Random isotopes in a harmonic plaquette square lattice: the zero-point energy

Atoms of mass 1 on the infinite plaquette square lattice (disjoint 2×2 plaquettes, joined by link bonds) have one displacement x each. A site has 2 plaquette bonds and 2 link bonds. A bond costs ½K(x_i − x_j)², with K = 4 (plaquette) and 1 (link), and each site has a tether 8x². Independently, with probability 3/4, each atom has its mass multiplied by 1/4.
Bound the quantum ground-state energy per atom, e, with ħ = 1.

Bounds and ranges, including those in percent, are rounded outwards (lower ends down, upper ends up). Gaps and other percentages come from the printed bounds.

Let ξ = 1 or 4 be the factor on an atom's inverse mass, so that ξ_k = ⟨ξᵏ⟩ = 13/4, 49/4, 193/4, 769/4. With D the force-constant matrix in mass-weighted coordinates, e = ½ tr √D per atom. This is 2.532930 to 2.532931 if every ξ = 1, and 5.065861 to 5.065862 if every ξ = 4. It is jointly concave in the ξ's and, as a trace norm, jointly convex in their square roots. By Jensen's inequality, the uniform crystal with ξ = 13/4 gives e ≤ 4.567, and that with ξ = 49/16 = ⟨√ξ⟩² gives e ≥ 4.432. The latter is also the energy of two pure domains, up to rounding.

At most μ₀ = 1 mode per atom can have ω > 0. The moments μ_k = tr Dᵏ per atom are sums over closed walks on the atoms. Staying has the weight 26/m, and stepping along a bond −K/m. Using one atom j times brings a factor ξ_j:
μ₁ = 26ξ₁ = 169/2
μ₂ = 676ξ₂ + 34ξ₁² = 69121/8
μ₃ = 17576ξ₃ + 2652ξ₁ξ₂ = 3814499/4
μ₄ = 456976ξ₄ + 91936ξ₁ξ₃ + 46482ξ₂² + 1284ξ₁²ξ₂ + 578ξ₁⁴ ≈ 1.094762×10⁸

Now 2e sums ω over the modes, and μ_k sums ω²ᵏ. By Hölder's inequality, e ≤ ½√(μ₀μ₁) ≤ 4.5962 and e ≥ ½√(μ₁³/μ₂) ≥ 4.1782. Polynomials that are nonnegative for ω ≥ 0 and have no odd power beyond ω, summed over the modes, do better:
(ω − 6)²(ω − 11)²(ω² + 34ω + 355) = ω⁶ − 380ω⁴ + 77515ω² − 648516ω + 1546380 ≥ 0, so 1297032e ≤ 1546380μ₀ + 77515μ₁ − 380μ₂ + μ₃, or e ≤ 4.4462.
ω(ω − 7)²(ω − 11)²(401ω³ + 14436ω² + 185749ω + 898128) = 401ω⁸ − 142269ω⁶ + 18816351ω⁴ − 1388304995ω² + 5325000912ω ≥ 0, so 10650001824e ≥ 1388304995μ₁ − 18816351μ₂ + 142269μ₃ − 401μ₄, or e ≥ 4.3668.

Such polynomials with n double roots need the moments up to μ_2n, and the best roots are Gauss nodes. The moments are exact, from an expansion in the fluctuations of ξ with the listed number of terms.
n | μ_2n/μ_(2n−1) | terms | e ≥ | e ≤ | gap/upper bound | seconds from n − 1 to n
2 | 115 | 366 | 4.367 | 4.446 | 1.8% | 0.004
3 | 121 | 2034 | 4.4268 | 4.4343 | 0.17% | 0.007
4 | 125 | 10390 | 4.43298 | 4.43377 | 0.018% | 0.02
5 | 128 | 50298 | 4.433452 | 4.433705 | 0.0057% | 0.1
6 | 130 | 238958 | 4.433651 | 4.433688 | 0.00083% | 0.9
7 | 132 | 1110698 | 4.433681 | 4.433687 | 0.00014% | 3
In all, 4.433681 ≤ e ≤ 4.433687.

The random mixture lies 0.023% to 0.024% above two pure domains, so zero-point motion strictly favours demixing. At other probabilities, with n = 6:
probability | μ₁ | μ₂ | e ≥ | e ≤ | excess over domains
0.1 | 33.8 | 1747.46 | 2.786686 | 2.786729 | 0.016% to 0.019%
0.25 | 45.5 | 3315.125 | 3.167139 | 3.167219 | 0.030% to 0.034%
0.5 | 65 | 5958.5 | 3.800760 | 3.800805 | 0.035% to 0.038%
0.9 | 96.2 | 10267.46 | 4.813061 | 4.813079 | 0.010% to 0.011%